A ring of 14 squares around 2/5 of a flux quantum

A B C D
E F ○ G
H I ○ J
K L M N

A flux f = 2/5 threads the hole ○, and the lettered unit squares are field-free, with Neumann walls. Bound the lowest eigenvalue λ₁ of the continuum magnetic Laplacian.

Bounds, including those on the difference between two levels, are rounded outwards (lower ones down, upper ones up). Gaps and that difference come from the printed bounds.

For an upper bound, let ψ have constant modulus, and let its phase change only across the strips from the hole to the outside: C, G, J and M of length 1; EF and HI of length 2. They add like resistors, to Σ1/length = 5, so λ₁ ≤ (4π/5)²/(14×5) ≤ 0.0903.

From below, split ψ into its means on the squares and a remainder, which costs at least π². That gives 1/λ₁ ≤ 1/a + 1/π², where a is the lowest level of the squares' graph Laplacian, with the phase 4π/5 on LM. Less 0.0454, that matrix has these Gaussian pivots:

square | neighbours | diagonal | pivot
A | B E | 1.9546 | 1.955
B | A C F | 2.9546 | 2.443
C | B D | 1.9546 | 1.545
D | C G | 1.9546 | 1.307
E | A F H | 2.9546 | 2.293
F | B E I | 2.9546 | 1.655
G | D J | 1.9546 | 1.144
H | E I K | 2.9546 | 2.311
I | F H L | 2.9546 | 1.529
J | G N | 1.9546 | 1.046
K | H L | 1.9546 | 1.280
L | I K M | 2.9546 | 0.749
M | L N | 1.9546 | 0.619
N | J M | 1.9546 | 0.00084

All 14 are positive, so a > 0.0454 and λ₁ ≥ 0.0451. On Crouzeix–Raviart triangles of diameter h:

h | edges | Liu's bound | linear Ritz | gap/Ritz | time
1 | 95 | 0.0499 | 0.0611 | 18% | 10 ms
1/2 | 358 | 0.0526 | 0.0571 | 7.9% | 20 ms
1/4 | 1388 | 0.0537 | 0.0556 | 3.4% | 50 ms
1/8 | 5464 | 0.05428 | 0.05498 | 1.3% | 0.2 s

Given Liu's bound on a higher level, Lehmann–Goerisch with quartic elements encloses two.

f | graph bound | given | λ₁ | λ₂ | strips' bound
1/16 | 0.00123 | λ₃ ≥ 0.486 | 0.001489 to 0.001490 | 0.3289 to 0.3290 | π²/4480 ≤ 0.00221
1/8 | 0.00493 | λ₃ ≥ 0.52 | 0.005932 to 0.005933 | 0.2998 to 0.2999 | π²/1120 ≤ 0.00882
1/4 | 0.0192 | λ₃ ≥ 0.612 | 0.02323 to 0.02324 | 0.2331 to 0.2332 | π²/280 ≤ 0.0353
3/8 | 0.0407 | λ₃ ≥ 0.715 | 0.04920 to 0.04921 | 0.1745 to 0.1746 | 9π²/1120 ≤ 0.0794
2/5 | 0.0451 | λ₃ ≥ 0.736 | 0.05461 to 0.05462 | 0.1651 to 0.1652 | 8π²/875 ≤ 0.0903
7/16 | 0.0511 | λ₃ ≥ 0.768 | 0.06186 to 0.06187 | 0.1535 to 0.1536 | 7π²/640 ≤ 0.108
1/2 | 0.0558 | λ₃ ≥ 0.815 | 0.06773 to 0.06774 | 0.1449 to 0.1450 | π²/70 ≤ 0.141

At f = 1/2 they avoid crossing by 0.0771 to 0.0773, and the lower quartic state has these probabilities, in percent and uncertified:

11.1  9.1  5.2  2.2
11.4 10.5    ○  0.5
11.4 10.5    ○  0.5
11.1  9.1  5.2  2.2